Bounds on ground-state correlations in the t–J–V model on the orthogonal-dimer chain at n = 3/8

Spin-½ electrons move on an infinite one-dimensional lattice with sites A, B, C and D in each cell, and the operators c are projected so that no site is doubly occupied. Each cell's bonds, with the far end's cell offset in brackets, are of three types:
  α (sides): A–B, A–C, B–D, C–D, with t = 1, J = 1.5
  β (dimers): B–C, with t = 1.5, J = 3.38
  γ (dimers): D–A(1), with t = 1.5, J = 3.38
Each site has three bonds.

  H = Σ_bonds [−t T_ij + V n_i n_j + J(S_i·S_j − (1/4) n_i n_j)],

with T_ij = Σ_σ (c†_iσ c_jσ + h.c.), n_i = n_i↑ + n_i↓ and S_i the spin at i. Here V = 1. There are n = 3/8 electrons per site, or 3/2 per cell, and e is the ground-state energy per site. What can be proved about ⟨n(D0) n(A1)⟩ and ⟨n(A0)⟩ and about other local means, in any ground state averaged over the translations and point symmetries of H? Sites are named by position, so B1 is site B of cell 1.

Bounds and proved ranges are rounded outwards (lower ends down, upper ends up). Percentages and ratios come from the printed numbers.

Averaging also over spin rotations changes none of the means bounded here. The state's expectation values (moments) have the given density, and obey four more kinds of constraint. Minimizing and maximizing a mean over all symmetric moments that do so is a semidefinite program, whose dual certifies the range.

Positivity: ⟨O†O⟩ ≥ 0 for every O on one bond, and for all linear combinations of the following. Operators are taken from windows: those of radius 0 to 6, counted in bonds, around the site B0 hold 1, 4, 6, 10, 12, 14 and 18 sites. The largest supplies c_i. That of radius 2 supplies S_i; n_i; c†_i c_j; c_i c_j; ñ_i c_j; S_i c_j; S_i S_j; S_i c_l; ñ_i c_l. Here a pair i, j is a bond; l is two bonds from i; ñ_i = n_i − 2/3. Adjoints and all spin components are included. Positivity is also imposed for all O on the sites A0 B0 C0 D0 A1. These involve 546 moments and give e ≥ −1.0833.

Energy: a ground state lies below every trial state. Uncorrelated sites, filled at random, have energy about 0.0988. A Fermi sea with one fixed spin direction on each site (a net spin of 0.19 per site) gives e ≤ −0.7944. Matrix-product states of bond dimension 16, 40 and 100 give e ≤ −1.0536, −1.0565 and −1.0570. So the moments' energy is held below −1.0570.

Stationarity: ⟨[H, O]⟩ = 0 for every number-conserving O. A search among O of low degree gave nine independent equations with no new moments, raising the bound to −1.0830. An example follows. We write S_ij = ½ c†_i σ c_j + h.c. (σ being the Pauli matrices).
O = Σ_σ c†_iσ c_jσ − h.c., with i = B1, j = A1, gives after merging equivalent terms
  −2⟨n(A1)⟩ + 2⟨n(B1)⟩ − 1.5⟨T(A1,B1)⟩ − ⟨T(A1,D1)⟩ + ⟨T(B1,C1)⟩ + 1.5⟨T(D0,B1)⟩ − 0.5⟨n(A1) T(B1,C1)⟩ + 0.28⟨n(B1) T(A1,C1)⟩ + 2⟨S(A1)·S(B1,C1)⟩ − 1.12⟨S(B1)·S(A1,C1)⟩ + 0.625⟨n(A1) T(B1,D1)⟩ + 0.5⟨n(B1) T(A1,D1)⟩ + 1.5⟨S(A1)·S(B1,D1)⟩ − 2⟨S(B1)·S(A1,D1)⟩ − 0.155⟨n(D0) T(A1,B1)⟩ − 0.75⟨n(A1) T(D0,B1)⟩ − 3.38⟨S(D0)·S(A1,B1)⟩ + 3⟨S(A1)·S(D0,B1)⟩ = 0.
Without stationarity, the moments found at the lowest and highest ⟨n(D0) n(A1)⟩ make it 0.40 and −0.30.

Stability: the state is a ground state of H − μN for some chemical potential μ, so ⟨O†[H − μN, O]⟩ ≥ 0. This is imposed for linear combinations of one-site operators from the window of radius 2. Since μ is unknown, they have to conserve N. For Hermitian O it is the sum rule ⟨[O, [H, O]]⟩ ≥ 0:
  O = n(D0) gives 2⟨T(B0,D0)⟩ + 1.5⟨T(D0,A1)⟩ ≥ 0;
  O = Sᶻ(D0) gives 0.5⟨T(B0,D0)⟩ − 2⟨S(B0)·S(D0)⟩ + 0.375⟨T(D0,A1)⟩ − (169/75)⟨S(D0)·S(A1)⟩ ≥ 0.

The table has the proved ranges as constraints are added, and then as some are weakened again.
constraints | ⟨n(D0) n(A1)⟩ | ⟨n(A0)⟩ | seconds
single bonds and energy | 0.000 to 0.608 | 0.113 to 0.637 | <0.1
positivity and energy | 0.020 to 0.216 | 0.259 to 0.471 | 4
+ stationarity | 0.033 to 0.194 | 0.318 to 0.414 | 3
+ stability | 0.033 to 0.194 | 0.318 to 0.414 | 3
all four, with the mean-field ceiling −0.7944 | 0.000 to 0.482 | 0.206 to 0.604 | 3
no energy ceiling | 0.000 to 0.604 | 0.109 to 0.688 | 3
no energy ceiling and no stability | 0.000 to 0.606 | 0.058 to 0.700 | 3
For ⟨n(D0) n(A1)⟩, stationarity narrows the range by 18%. With no ceiling it is 3.8 times as wide. For ⟨n(A0)⟩, stationarity narrows the range by 55%. With no ceiling it is 6.0 times as wide, and there stability cuts 10% of the range.

With all constraints, the proved ranges are these, beside uncertified values.
mean | bonds apart | proved range | best trial state | mean field
⟨n(A0)⟩ | 0 | 0.318 to 0.414 | 0.349 | 0.423
⟨n(B0)⟩ | 0 | 0.336 to 0.432 | 0.401 | 0.327
⟨T(A0,B0)⟩ | 1 | 0.507 to 0.585 | 0.551 | 0.428
⟨T(D0,A1)⟩ | 1 | 0.273 to 0.609 | 0.438 | 0.623
⟨T(B0,C0)⟩ | 1 | 0.475 to 0.650 | 0.571 | 0.655
⟨T(A0,D0)⟩ | 2 | 0.265 to 0.481 | 0.382 | −0.098
⟨T(B0,A1)⟩ | 2 | 0.199 to 0.405 | 0.313 | 0.033
⟨S(B0)·S(C0)⟩ | 1 | −0.120 to −0.045 | −0.087 | 0.000
⟨S(D0)·S(A1)⟩ | 1 | −0.138 to −0.004 | −0.047 | 0.020
⟨S(A0)·S(B0)⟩ | 1 | −0.063 to −0.032 | −0.048 | 0.023
⟨S(A0)·S(D0)⟩ | 2 | −0.088 to −0.017 | −0.043 | 0.044
⟨n(D0) n(A1)⟩ | 1 | 0.033 to 0.194 | 0.089 | 0.081
⟨n(A0) n(B0)⟩ | 1 | 0.063 to 0.095 | 0.080 | 0.093
⟨n(B0) n(C0)⟩ | 1 | 0.060 to 0.159 | 0.115 | 0.000
⟨n(B0) n(A1)⟩ | 2 | 0.073 to 0.166 | 0.123 | 0.138
⟨n(A0) n(D0)⟩ | 2 | 0.065 to 0.177 | 0.109 | 0.176

The sign of the spin correlation is antiferromagnetic for ⟨S(B0)·S(C0)⟩, ⟨S(D0)·S(A1)⟩, ⟨S(A0)·S(B0)⟩ and ⟨S(A0)·S(D0)⟩. The ranges exclude the mean-field value of 12 of these means. The energy itself is known to 2.2% of the 1.1558 gained over the uncorrelated sites: −1.0830 ≤ e ≤ −1.0570.